Weighted cluster bounds for the Kondo–Heisenberg model on the checkerboard lattice at n = 5/4

Spin-½ electrons move on an infinite two-dimensional lattice with sites A and B in each cell. Each site i also has a localized spin ½, labelled i′. Each cell's bonds, with the far end's cell offset in brackets, are of two types:
  α (sides): A–B, A–B(1,0), B–A(0,1), A–B(1,−1)
  β (diagonals): A–A(1,0), B–B(0,1)
Each site has six bonds.

  H = Σ_bonds [−t T_ij + J′ S_i′·S_j′] + Σ_sites J_K S_i·S_i′,

with T_ij = Σ_σ (c†_iσ c_jσ + h.c.), n_i = n_i↑ + n_i↓ and S_i the spin at i. Here t = 1, J′ = 0.5 and J_K = −2. There are n = 5/4 electrons per site, or 5/2 per cell, and e is the ground-state energy per site. How well do clusters of 2 to 6 sites bound e from below?

Bounds are rounded outwards (lower ones down, upper ones up), and levels are rounded down unless marked “about”. Unless stated otherwise, gaps and percentages come from the printed numbers.

Single bonds. Sharing each site's terms equally among its bonds writes H − μ Σ n_i, with μ = 6, as a sum of two-site operators h.
  α, 4 per cell: h = −T_12 + 0.5 S_1′·S_2′ − (1/3)(S_1·S_1′ + S_2·S_2′) − (n_1 + n_2). With N = 0 to 4 electrons the lowest levels are −0.375, −25/24 − (1/12)√259 ≥ −2.3828, −4.3897, −73/24 − (1/12)√259 ≥ −4.3828 and −4.375.
  β, 2 per cell: the same h as α.
A cell has ⟨Σ n_i⟩ = 2.5, so e ≥ [4 × (−4.3897) + 2 × (−4.3897) + 6 × 2.5]/2 = −5.6691.

Upper bounds come from trial states. Uncorrelated sites, filled at random so as to minimize just the on-site terms, have energy −0.375. A Fermi sea among frozen local spins (hardly any net spin) gives e ≤ −1.7733. Separate strips holding 2/3 of the bonds, in matrix-product states of bond dimension 120, give e ≤ −1.7840. A gap is the distance from a lower bound to −1.7840, relative to the energy −0.375 + 1.7840 = 1.4090 gained over the uncorrelated sites.

Anderson's clusters. Averaging a ground state over the lattice's symmetries keeps its energy and gives equivalent terms equal means. All sites are equivalent. So if a cluster operator h has the same total coefficient, for each type of term, as one cell of H − μ Σ n_i, then 2e − 2.5μ = ⟨h⟩, which is at least the lowest level λ of h over all sectors of particle number and Sᶻ. Each bound has its own best μ, and a cluster's means refer to a mixture of the lowest states of h with the right density. The table gives the lower bound on e when each total is shared equally, and when the shares are optimized. Sites are named by position, so B10 is site B of cell (1,0).
row | sites | shape | bonds | largest sector | equal weights | optimized | gap | seconds
(a) | A01 B10 A11 | triangle | 2α 1β | 56 | −2.8233 | −2.8233 | 74% | <0.1
(b) | A01 B10 A11 B11 | complete graph | 4α 2β | 346 | −2.0848 | −2.0848 | 21% | <0.1
(c) | A01 B01 B10 A11 B11 | four triangles, one dangling site | 5α 2β | 2252 | −2.6814 | −2.0803 | 21% | 2
(d) | A01 A02 B10 A11 B11 A12 | five triangles | 6α 3β | 15184 | −2.3904 | −2.0757 | 21% | 54
With equal weights (c) and (d) each lose to some smaller cluster. Optimized, (c) with 5 sites beats every equal-weight row.

Number the sites as listed, from 1. Row (c) has bonds α 12 13 15 34 45, β 14 35. In its certificate, at μ = 2.05, h is the sum over rows of the coefficient times the average of the operators.
operators | equal share | mean at equal shares (uncertified) | optimized coefficient, rounded
T_ij on α bonds, total −4:
  T_12 | 1/5 | 1.33 | −0.01
  T_13, T_15 | 2/5 | 0.30 | −2
  T_34, T_45 | 2/5 | −0.11 | −1.99
T_ij on β bonds, total −2:
  T_14 | 1/2 | 1.33 | −1
  T_35 | 1/2 | 1.59 | −1
S_i·S_i′, total −4:
  S_1·S_1′ | 1/5 | 0.06 | −1.04
  S_2·S_2′ | 1/5 | 0.04 | −0.01
  S_3·S_3′, S_5·S_5′ | 2/5 | 0.10 | −1.92
  S_4·S_4′ | 1/5 | 0.06 | −1.03
S_i′·S_j′ on α bonds, total 2:
  S_1′·S_2′ | 1/5 | −0.43 | 0.07
  S_1′·S_3′, S_1′·S_5′ | 2/5 | 0.0009 | 0.97
  S_3′·S_4′, S_4′·S_5′ | 2/5 | −0.01 | 0.96
S_i′·S_j′ on β bonds, total 1:
  S_1′·S_4′ | 1/2 | −0.54 | 0.54
  S_3′·S_5′ | 1/2 | −0.69 | 0.46
n_i, total −4.1:
  n_1 | 1/5 | 0.91 | −1.03
  n_2 | 1/5 | 1.58 | 0
  n_3, n_5 | 2/5 | 1.12 | −2.04
  n_4 | 1/5 | 1.53 | −1.03
With 0, 1, 2, … electrons the lowest levels are about −0.75, −4.81, −8.86, −9.05, −9.280, −9.284, −9.287, −9.286, −9.283, −9.10, −8.95. The proved minimum gives e ≥ [−9.2871 + 2.05 × 2.5]/2 ≥ −2.0811. A separate certificate, not shown, has less rounded coefficients, and its own minimum over all particle numbers gives −2.0803. Equal weights let ⟨T_12⟩ exceed ⟨T_34⟩ by 1.44, and the optimum brings both to about 0.48.

Reweighting (c) gains 0.6011, or 67% of its gap at equal weights. By the unrounded bounds of separate runs, reweighting only T_ij gives 39% of that gain, only n_i gives 20% and only S_i·S_i′ with S_i′·S_j′ gives 8%. Reweighting all but T_ij gives 28%, all but n_i gives 72% and all but S_i·S_i′ with S_i′·S_j′ gives 89%.

The gap 0.2963 of (c) splits among the terms of H by the difference of their uncertified means:
term | coefficient per site | mean in the bound | in the best trial state | part of the gap
T_ij on α bonds | −2 | 0.476 | 0.568 | −0.184
T_ij on β bonds | −1 | 0.539 | 0.234 | 0.305
S_i·S_i′ | −2 | 0.131 | 0.088 | 0.086
S_i′·S_j′ on α bonds | 1 | −0.102 | −0.233 | −0.131
S_i′·S_j′ on β bonds | 0.5 | −0.451 | −0.011 | 0.220

Result: −2.0757 ≤ e ≤ −1.7840, a gap of 21%. The lower bound comes from row (d), by a separate certificate that is not shown.